Closed-form bounds for a C₂₃H₁₇ radical with four hexagons in the Hubbard model

The molecule is C₂₃H₁₇, with the SMILES [CH2]C=C(c1ccccc1)c1cccc2c1ccc1ccccc12. Its 23 carbons, numbered in that order, have one π orbital each, and the 26 bonds are 1–2–…–9, 10–11–…–23, 3–10, 4–9, 10–15, 14–23 and 18–23. The Hamiltonian is H = −t Σ hᵢⱼ + U Σ nᵢ↑nᵢ↓, where hᵢⱼ = Σσ (c†ᵢσ cⱼσ + h.c.) hops along a bond. Here t = 1 and U = 3, so energies are in units of t.

We bracket E₀, the lowest energy of this finite lattice model with 23 π electrons, from the bond graph and its spectrum. Working figures are rounded, while bounds come from interval arithmetic.

Bounds are rounded outwards (lower ones down, upper ones up), and working figures to the nearest. Gaps and percentages come from the printed bounds, and a percentage after “at least” is rounded down.

The graph is bipartite, with the 12 atoms 1, 3, 5, 7, 9, 11, 13, 15, 17, 19, 21 and 23 on one sublattice and 11 on the other, so by Lieb's theorem the ground state has spin 1/2. Its adjacency matrix A has one zero eigenvalue, and the others are ±x, where y = x² solves y¹¹ − 26y¹⁰ + 289y⁹ − … − 391 = 0. So x = 2.4920, 2.2401, 1.9691, 1.6363, 1.5159, 1.2660, 1.1330, 1 (twice), 0.7881 and 0.6415. Dropping the repulsion gives E₀ ≥ −2Σx ≥ −31.365.

At half filling the repulsion equals 1.5Σ(nᵢ − 1)². Shared equally among each atom's bonds, it leaves 26 dimers, whose lowest states are singlets at w/2 − √(w²/4 + 4), with w the mean of 3/degree over the two ends.

degrees | bonds | w | energy ≥
1 and 2 | 1 | 9/4 | −1.1697
2 and 2 | 10 | 3/2 | −1.3861
2 and 3 | 9 | 5/4 | −1.4704
3 and 3 | 6 | 1 | −1.5616

These add up to −37.6339, worse than dropping the repulsion. Give each atom all of its repulsion and half of each hop. Its d neighbours act as one orbital with hopping √d/2, so that star's lowest energy is 0.75 − √(0.5625 + d). With one of degree 1, 15 of degree 2 and seven of degree 3, E₀ ≥ −0.5000 − 15×0.8508 − 7×1.1375 = −21.2245.

Langer and Mattis's bound splits H − 17.25 by spin, into two copies of Tσ + 0.75Σsᵢ(nᵢσ − ½), where Tσ is one spin's hopping and sᵢ = 2nᵢ,−σ − 1 = ±1 is conserved. With s the diagonal matrix of those signs, each is at least −½tr√(A² + 0.5625 − 0.75(As + sA)). Changing sign on one sublattice reverses only the last term, so by concavity it can be dropped:
E₀ ≥ 17.25 − tr√(A² + 0.5625) ≈ 17.25 − 2(2.6024 + 2.3623 + 2.1071 + 1.8000 + 1.6913 + 1.4715 + 1.3587 + 2×1.2500 + 1.0879 + 0.9869) − 0.75 = −19.4362, and the certified bound is E₀ ≥ −19.437.

For upper bounds, let the two spins fill the negative levels of −A with opposite staggered potentials ±Δ. At Δ = 0.8, with ω = √(x² + Δ²), each eigenvalue ±x contributes −x²/ω to the hopping energy and Δ/ω to the total staggered moment.

x | eigenvalues | ω | x²/ω | Δ/ω
2.4920 | 2 | 2.617 | 2.373 | 0.306
2.2401 | 2 | 2.379 | 2.109 | 0.336
1.9691 | 2 | 2.125 | 1.825 | 0.376
1.6363 | 2 | 1.821 | 1.470 | 0.439
1.5159 | 2 | 1.714 | 1.341 | 0.467
1.2660 | 2 | 1.498 | 1.070 | 0.534
1.1330 | 2 | 1.387 | 0.926 | 0.577
1.0000 | 4 | 1.281 | 0.781 | 0.625
0.7881 | 2 | 1.123 | 0.553 | 0.712
0.6415 | 2 | 1.025 | 0.401 | 0.780
0.0000 | 1 | 0.800 | 0.000 | 1.000

The hopping energy is −27.260, and the moment per atom is m = 0.5458. Each atom's double occupancy is (1 − mᵢ²)/4, and uneven moments only lower the total, so this spin-density wave's repulsion is at most 17.25(1 − m²) ≈ 12.111, and E₀ ≤ −15.148. A self-consistent unrestricted determinant reaches −15.203, with |n↑ − n↓| = 0.78 (1), 0.61 (2), 0.60 (17), 0.59 (11, 13, 16, 19), 0.58 (5, 9, 22), 0.57 (7, 12, 21), 0.56 (6, 8, 20), 0.55 (3), 0.50 (10), 0.48 (4), 0.47 (14, 15, 23) and 0.46 (18) on the atoms in brackets.

A product of singlets puts the six-electron ground state on the hexagons {4, 5, 6, 7, 8, 9}, {10, 11, 12, 13, 14, 15} and {18, 19, 20, 21, 22, 23} (at most −4.4333 each) and the two-electron one on 2–3 and 16–17 (1.5 − √6.25 = −1.0000 each), and leaves one electron on atom 1. The other six bonds average to zero, so E₀ ≤ −15.299.

With the product of singlets, −19.437 ≤ E₀ ≤ −15.299, a gap of 27% of that state's binding energy from separate atoms. A matrix-product state of bond dimension 200 reaches −17.691, so at least 57% of that gap is on the upper side. The ground state is also a trial state at any other U′, with energy E₀ + (U′ − 3)D, where D = Σ⟨nᵢ↑nᵢ↓⟩. Langer and Mattis's bound is −26.426 at U′ = 1 and −13.413 at U′ = 6, so (−13.413 + 17.691)/3 ≤ D ≤ (−17.691 + 26.426)/2. The mean double occupancy D/23 therefore lies between 0.062 and 0.190.